A parabolic quantum dot with Rashba coupling in a magnetic field

An electron in the continuum plane has H = ½π² + 2r² + 0.25(σ_xπ_y − σ_yπ_x) − 0.1σ_z, with π = p + 1.5(−y, x) for a field B = 3, Pauli matrices σ and ħ = m = e = 1. Enclose E, the lowest level with J = L_z + σ_z/2 = −5/2.

Bounds, including intermediate ones, are rounded outwards (lower ones down, upper ones up). Relative gaps and percentages come from the printed numbers.

The Fock–Darwin frequencies are Ω = √(4 + 2.25) = 2.5 and Ω ± B/2 = 4 and 1. With n₊ and n₋ circular quanta, L_z = n₊ − n₋ and the energy is 2.5 + 4n₊ + n₋ − 0.1σ_z. The coupling raises n₊ while turning ↑ to ↓, with the squared element (0.25·4)²(n₊ + 1)/2.5 = 0.4(n₊ + 1), and raises n₋ while turning ↓ to ↑, with 0.025(n₋ + 1). The sector is a chain with energies aᵢ and bonds bᵢ from i to i + 1:
i | n₊, n₋, spin | aᵢ | bᵢ²
0 | 0, 2, ↓ | 4.6 | 0.075
1 | 0, 3, ↑ | 5.4 | 0.4
2 | 1, 3, ↓ | 9.6 | 0.1
3 | 1, 4, ↑ | 10.4 | 0.8
4 | 2, 4, ↓ | 14.6 | 0.125
5 | 2, 5, ↑ | 15.4 | 1.2
6 | 3, 5, ↓ | 19.6 | 0.15

Read as a gauge field, the coupling costs 0.0625, and the diamagnetic inequality gives H ≥ 2 − 0.0625 − 0.1 = 1.8375. Completing a square on each mode instead leaves 2.5 − 0.1 − 0.1 for ↑ and 2.5 + 0.1 − 0.025 for ↓, so H ≥ 2.3.

Cutting the chain gives upper bounds. For lower bounds, Cauchy–Schwarz trades each bond b of the tail for shifts −w and −b²/w of its two sites. If the tail then stays above ε, there are at most as many levels below ε as negative pivots dᵢ = aᵢ − ε − bᵢ²/dᵢ₊₁.

Keep 3 sites, with w alternating between 0.018 and 0.08 from b₂ on. Site 3 becomes 10.4 − 0.08 − 0.1/0.018 ≥ 4.764444, and site 4 becomes 14.6 − 0.018 − 0.8/0.08 ≥ 4.582000. Every two sites these rise by 3.6 and 0. At ε = 4.507791:
  d₂ = 5.092209 − 0.018 ≈ 5.0742
  d₁ = 0.892209 − 0.4/5.0742 ≈ 0.813379
  d₀ = 0.092209 − 0.075/0.813379 ≈ 0.0000011
With no negative pivots, E ≥ 4.507791. The plain cut at ε = 4.507821 has
  d₂ = 5.092179
  d₁ = 0.892179 − 0.4/5.092179 ≈ 0.81362717
  d₀ = 0.092179 − 0.075/0.81362717 ≈ −0.00000081
With one negative pivot, E ≤ 4.507821.

Keep 5 sites, with w alternating between 0.012 and 0.08 from b₄ on. Site 5 becomes 15.4 − 0.08 − 0.125/0.012 ≥ 4.90333333333, and site 6 becomes 19.6 − 0.012 − 1.2/0.08 ≥ 4.58800000000. Every two sites these rise by 2.9 and 0. At ε = 4.50779320878:
  d₄ = 10.09220679122 − 0.012 ≈ 10.080207
  d₃ = 5.89220679122 − 0.8/10.080207 ≈ 5.81284334
  d₂ = 5.09220679122 − 0.1/5.81284334 ≈ 5.07500350633
  d₁ = 0.89220679122 − 0.4/5.07500350633 ≈ 0.813389111685
  d₀ = 0.09220679122 − 0.075/0.813389111685 ≈ 0.0000000000022
With no negative pivots, E ≥ 4.50779320878. The plain cut at ε = 4.50779320923 has
  d₄ = 10.09220679077
  d₃ = 5.89220679077 − 0.8/10.09220679 ≈ 5.8129377056
  d₂ = 5.09220679077 − 0.1/5.8129377056 ≈ 5.075003785153
  d₁ = 0.89220679077 − 0.4/5.075003785153 ≈ 0.8133891155655
  d₀ = 0.09220679077 − 0.075/0.8133891155655 ≈ −0.0000000000079
With one negative pivot, E ≤ 4.50779320923.

In exact arithmetic, with gaps relative to the oscillator energy 2.5:
sites | first w | lower | upper | relative gap | seconds
1 | 0.093 | 4.506 | 4.601 | 0.038 | 0.04
2 | 0.08 | 4.5076 | 4.5153 | 0.0031 | 0.04
3 | 0.018 | 4.507791 | 4.507821 | 1.2e-5 | 0.04
4 | 0.08 | 4.50779320 | 4.50779358 | 1.5e-7 | 0.04
5 | 0.012 | 4.50779320878 | 4.50779320923 | 1.8e-10 | 0.04

The eigenstate's weights on sites 0 to 4 are about 0.8967, 0.1016, 0.0016, 4.7e-6 and 3.7e-8 (uncertified). They give ⟨σ_z⟩ ≈ −0.797. Second-order perturbation theory from site 0 gives 4.6 − 0.075/0.8 ≈ 4.50625, which is below the best lower bound by 0.062% of 2.5.

The lowest level at six values of J:
J | without the coupling | lower | upper
3/2 | 6.4 | 6.21725 | 6.21726
1/2 | 2.4 | 2.30672 | 2.30673
−1/2 | 2.6 | 2.56682 | 2.56683
−3/2 | 3.6 | 3.53626 | 3.53627
−5/2 | 4.6 | 4.50779 | 4.50780
−7/2 | 5.6 | 5.48102 | 5.48103
Of these, J = 1/2 is the lowest. Any other J has n₊ ≥ 2 or n₋ ≥ 4, so its quanta carry at least 4. Completing squares with a share 0.15 of that energy absorbs the coupling, and leaves at least 2.5 + 0.85·4 + min(−0.1 − 0.1/0.15, 0.1 − 0.025/0.15) ≥ 5.133, so J = 1/2 is the ground state.